A spin-6 Bose gas with collision energies 2, 5, 0, 2, 5, 0, 7: bounds for all particle numbers

N bosons of spin f = 6 share one spatial mode, so each has 13 states. With n_F the number of pairs of total spin F = 0, 2, 4, 6, 8, 10, 12,
H = 2 n₀ + 5 n₂ + 2 n₆ + 5 n₈ + 7 n₁₂.
Bound the ground-state energy E_N for every N, and the energy per pair e = lim 2E_N/N².

Bounds are rounded outwards (lower ones down, upper ones up), and the certificate's constant and x_F terms down. Pair fractions are rounded to sum to 1.

The energy per pair is linear in the fractions x_F of pairs with each F, and any condensate bounds it from above. In one Zeeman state the x_F are squared Clebsch–Gordan coefficients, and the energies are about 7 for |6⟩, 3.652 for |5⟩, 4.561 for |4⟩, 3.940 for |3⟩, 3.345 for |2⟩, 3.872 for |1⟩ and 3.723 for |0⟩. The lowest has x = (0, 0, 490/2431, 504/3553, 36/247, 1320/7429, 2475/7429). Among all superpositions of two Zeeman states, the following have the two lowest interior minima. The state √p |5⟩ + √(1 − p) |0⟩ has at most (84/23) p² + 3.7228 (1 − p)² + 2.5999 p(1 − p), which is at most 2.494 at p = 0.507. The state √p |4⟩ + √(1 − p) |−1⟩ has at most 4.5613 p² + 3.8720 (1 − p)² + 2.0168 p(1 − p), which is at most 2.595 at p = 0.446. Varying all 13 amplitudes gives e ≤ 2.111, with x ≈ (0.0769, 0, 0, 0.3746, 0, 0.3760, 0.1725).

For k = 1, …, 12, the rank-k multipole's square, N + 2 Σ R_k(F) n_F with the 6j symbol R_k(F) = 13{6 6 F; 6 6 k}, isn't negative. So G_k = Σ R_k(F) x_F ≥ −1/(N − 1), which tends to 0. Minimizing over the x_F under such conditions bounds e from below. Start from e ≥ 0 at x₄ = 1, and each time impose the violated one that gains most. Only the closest runners-up are named, and bounds come from the unrounded minima.
1. G₄ = (47124 x₀ + 17136 x₂ − 17297 x₄ − 12600 x₆ + 16542 x₈ − 1584 x₁₀ + 9801 x₁₂)/47124 is −0.367 there. Imposing G₄ ≥ 0 gives e ≥ 0.065, at x₀ = 4/123 and x₁₀ = 119/123. In its place, G₁ (which was −0.76) would give no gain, G₆ (which was −0.27) would give no gain and G₇ (which was −0.065) would give no gain.
2. G₃ = (−308 x₀ − 184 x₂ + 19 x₄ + 140 x₆ + 58 x₈ − 132 x₁₀ + 121 x₁₂)/308 is −0.447 there. Imposing G₃ ≥ 0 gives e ≥ 1.417, at x₀ ≈ 0.234, x₄ ≈ 0.291 and x₆ ≈ 0.475. In its place, G₂ (which was −0.31) would give 0.239 and G₁₁ (which was −0.032) would give 0.191.
3. G₁ = (−42 x₀ − 39 x₂ − 32 x₄ − 21 x₆ − 6 x₈ + 13 x₁₀ + 36 x₁₂)/42 is −0.693 there. Imposing G₁ ≥ 0 gives e ≥ 2.030, at x₆ ≈ 0.283, x₈ ≈ 0.231, x₁₀ ≈ 0.442 and x₁₂ ≈ 0.044. In its place, G₇ (which was −0.29) would give 1.750.
4. G₂ = (770 x₀ + 609 x₂ + 280 x₄ − 105 x₆ − 370 x₈ − 275 x₁₀ + 484 x₁₂)/770 is −0.280 there. Imposing G₂ ≥ 0 gives e ≥ 2.110, at x₀ ≈ 0.077, x₆ ≈ 0.375, x₁₀ ≈ 0.376 and x₁₂ ≈ 0.172.
All 12 now hold. As Σ x_F = 1,
2 x₀ + 5 x₂ + 2 x₆ + 5 x₈ + 7 x₁₂ ≥ 2.1104 + 4.662 G₄ + 4.564 G₃ + 1.52 G₁ + 1.311 G₂ + 4.2954 x₂ + 1.2407 x₈,
so for every N, 2.1104 N(N − 1) − 12.057 N ≤ 2E_N ≤ 2.111 N(N − 1). This certificate is rounded.

Before rounding, the two sides agree within 10⁻⁵, so no condensate beats the best one found by more than that, while the mean over all pair states is 313/91. Unrounded, the best condensate has, for k ≤ 8, G₁ ≈ 0, G₂ ≈ 0, G₃ ≈ 0, G₄ ≈ 0, G₅ ≈ 0, G₆ ≈ 0.37, G₇ ≈ 0, G₈ ≈ 0.

At finite N, the bounds on E_N are:
N | ≥ (same certificate) | ≥ (linear program at this N) | ≤ (diagonalization) | ≤ (condensate)
4 | −11.5 | 0.0 | 6.0 | 12.7
5 | −9.1 | 0.0 | 10.2 | 21.2
6 | −4.6 | 0.0 | 21.4 | 31.7
8 | 10.8 | 12.1 | 46.2 | 59.2
9 | 21.7 | 21.7 | 62.5 | 76.0